Cutting a C₂₄H₁₈ anion with four hexagons into fragments: lower bounds in the extended Hubbard model

The neutral parent is C₂₄H₁₈, with the SMILES C=Cc1c2ccccc2c(C=Cc2ccccc2)c2ccccc12. Its 24 carbons, numbered in that order, have one π orbital each, and the 27 bonds are 1–2–…–18, 19–20–21–22–23–24, 3–24, 4–9, 10–19, 13–18 and 19–24. The Hamiltonian is H = −t Σ hᵢⱼ + U Σ nᵢ↑nᵢ↓ + V Σ (nᵢ − 1)(nⱼ − 1), where hᵢⱼ = Σσ (c†ᵢσ cⱼσ + h.c.) hops along a bond. Here t = 1, U = 3 and V = 0.5 on the bonds, so energies are in units of t.

We bound E₀, the lowest energy of this finite lattice model with 25 π electrons, using interacting pieces of at most six atoms.

Bounds are rounded outwards (lower ones down, upper ones up, after a tiny safety margin that can shift even round values). Gaps and percentages come from the printed numbers.

From above, the best determinant found gives −15.723 and a matrix-product state of bond dimension 300 gives E₀ ≤ −18.012, with a hopping energy of −29.9. For a lower bound, put xᵢ = nᵢ − 1 and qᵢ = xᵢ²/2. Since Σxᵢ = 1, the on-site terms equal 3Σqᵢ + 1.5, and any multiple μ(Σxᵢ − 1) can be subtracted. If H is cut into pieces, E₀ is at least the sum of their lowest eigenvalues, each taken over all electron numbers N and spins S (Anderson's bound).

Start with the bonds. Each term is shared equally among those of the 27 pieces that contain it. Here μ = 2.4, which leaves a constant of 3.9. Like pieces share a row.

piece | how many | N, S | energy ≥
−h₁₂ + 3q₁ + 1.5q₂ − 2.4x₁ − 1.2x₂ + 0.5x₁x₂ | 1 | 3, 1/2 | −1.7001
−h₂₃ + 1.5q₂ + q₃ − 1.2x₂ − 0.8x₃ + 0.5x₂x₃ | 9 | 2, 0 | −1.6869
−h₃₄ + q₃ + q₄ − 0.8(x₃ + x₄) + 0.5x₃x₄ | 6 | 2, 0 | −1.7656
−h₅₆ + 1.5(q₅ + q₆) − 1.2(x₅ + x₆) + 0.5x₅x₆ | 11 | 2, 0 | −1.5616

So E₀ ≥ 3.9 − 1.7001 − 9×1.6869 − 6×1.7656 − 11×1.5616 = −40.7534. The pieces' ground states disagree: ⟨q₅⟩ is 0.189 in {5, 6} but 0.211 in {4, 5} (the symmetry-averaged trial state has 0.164). Moving a little of a term to the piece where it contributes the higher energy raises the sum.

The next table tunes the shares, then adds a free-electron piece that spans the whole graph (its minimum is −Σ|one-electron levels|), and then lets overlapping pieces trade terms Sᵢ·Sⱼ, xᵢxⱼ and longer hops that cancel in the sum. Each entry has its own tuned μ. A piece that lies inside a larger one is dropped. A linking piece is a bond that those rings miss, with its neighbours if that makes at most six.

pieces | how many | atoms in each | equal | tuned | free piece | trades | gap/hopping energy | seconds
bonds | 27 | 2 | −40.76 | −40.38 | −26.92 | −26.92 | 30% | 1.7
stars (an atom and its neighbours) | 23 | 3–4 | −23.96 | −21.80 | −21.76 | −21.47 | 12% | 2.4
connected triples | 37 | 3 | −26.67 | −24.76 | −22.98 | −22.60 | 15% | 2.5
hexagons with linking pieces | 8 | 4–6 | −22.10 | −20.68 | −20.30 | −19.93 | 6.4% | 11
connected sets of four | 60 | 4 | −26.97 | −21.24 | −21.20 | −20.28 | 7.6% | 26
bonds with all their neighbours | 26 | 4–6 | −24.11 | −20.96 | −20.91 | −19.70 | 5.6% | 27

For the bonds with all their neighbours, the three steps remove 52%, 1% and 20% of the equal shares' gap.

Here is a whole certificate on the hexagons with linking pieces, with the shares from the column “tuned” rounded. Here μ = 1.1, which leaves a constant of 2.6. One piece is left with no terms. Copies are images under the symmetries of H. A piece's slack is its mean in the symmetry-averaged trial state less its bound.

piece | copies | N, S | energy ≥ | slack
−(h₁₂ + h₂₃) − 0.9(h₃₄ + h₃,₂₄) + 3(q₁ + q₂) + 2.9q₃ + 0.5(q₄ + q₂₄) − 1.1(x₁ + x₂) − x₃ − 0.2(x₄ + x₂₄) + 0.5(x₁x₂ + x₂x₃ + x₃x₄ + x₃x₂₄) | 1 | 6, 0 | −3.525 | 0.571
−0.1(h₃₄ + h₃,₂₄ + h₄₉ + h₉,₁₀ + h₁₀,₁₉ + h₁₉,₂₄) + 0.1(q₃ + q₁₀) + 0.3(q₄ + q₂₄) + 0.2(q₉ + q₁₉) − 0.1(x₃ + x₄ + x₉ + x₁₀ + x₁₉ + x₂₄) + 0.1(x₄x₉ + x₁₉x₂₄) | 1 | 7, 1/2 | −0.582 | 0.182
−(h₄₅ + h₅₆ + h₆₇ + h₇₈ + h₈₉) − 0.9h₄₉ + 2.2q₄ + 3(q₅ + q₆ + q₇ + q₈) + 2.5q₉ − 0.8x₄ − 1.1(x₅ + x₆ + x₇ + x₈) − 0.9x₉ + 0.5(x₄x₅ + x₅x₆ + x₆x₇ + x₇x₈ + x₈x₉) + 0.4x₄x₉ | 2 | 6, 0 | −4.925 | 0.456
−0.9(h₉,₁₀ + h₁₀,₁₉) − h₁₀,₁₁ − 0.2h₁₁,₁₂ + 0.3(q₉ + q₁₉) + 2.9q₁₀ + 1.9q₁₁ + 0.4q₁₂ − 0.1(x₉ + x₁₉) − x₁₀ − 0.7x₁₁ − 0.3x₁₂ + 0.5(x₉x₁₀ + x₁₀x₁₁ + x₁₀x₁₉) + 0.4x₁₁x₁₂ | 1 | 6, 1 | −2.798 | 0.554
−0.8h₁₁,₁₂ − h₁₂,₁₃ − 0.4(h₁₃,₁₄ + h₁₃,₁₈) + 1.1q₁₁ + 2.6q₁₂ + 2q₁₃ + 0.3(q₁₄ + q₁₈) − 0.4x₁₁ − 0.8x₁₂ − 0.5x₁₃ − 0.1(x₁₄ + x₁₈) + 0.1x₁₁x₁₂ + 0.5x₁₂x₁₃ + 0.3(x₁₃x₁₄ + x₁₃x₁₈) | 1 | 6, 0 | −2.340 | 0.382
−0.6(h₁₃,₁₄ + h₁₃,₁₈) − (h₁₄,₁₅ + h₁₅,₁₆ + h₁₆,₁₇ + h₁₇,₁₈) + q₁₃ + 2.7(q₁₄ + q₁₈) + 3(q₁₅ + q₁₆ + q₁₇) − 0.6x₁₃ − (x₁₄ + x₁₈) − 1.1(x₁₅ + x₁₆ + x₁₇) + 0.2(x₁₃x₁₄ + x₁₃x₁₈) + 0.5(x₁₄x₁₅ + x₁₅x₁₆ + x₁₆x₁₇ + x₁₇x₁₈) | 1 | 7, 1/2 | −4.283 | 0.164

So E₀ ≥ 2.6 − 3.525 − 0.582 − 2×4.925 − 2.798 − 2.340 − 4.283 = −20.778. The slacks of all copies add up to 2.765, which is this certificate's gap up to rounding, and 33% of that lies in the piece on {4, 5, 6, 7, 8, 9} and its image. The best entry in the table of all the cuts gives −19.70 ≤ E₀ ≤ −18.012.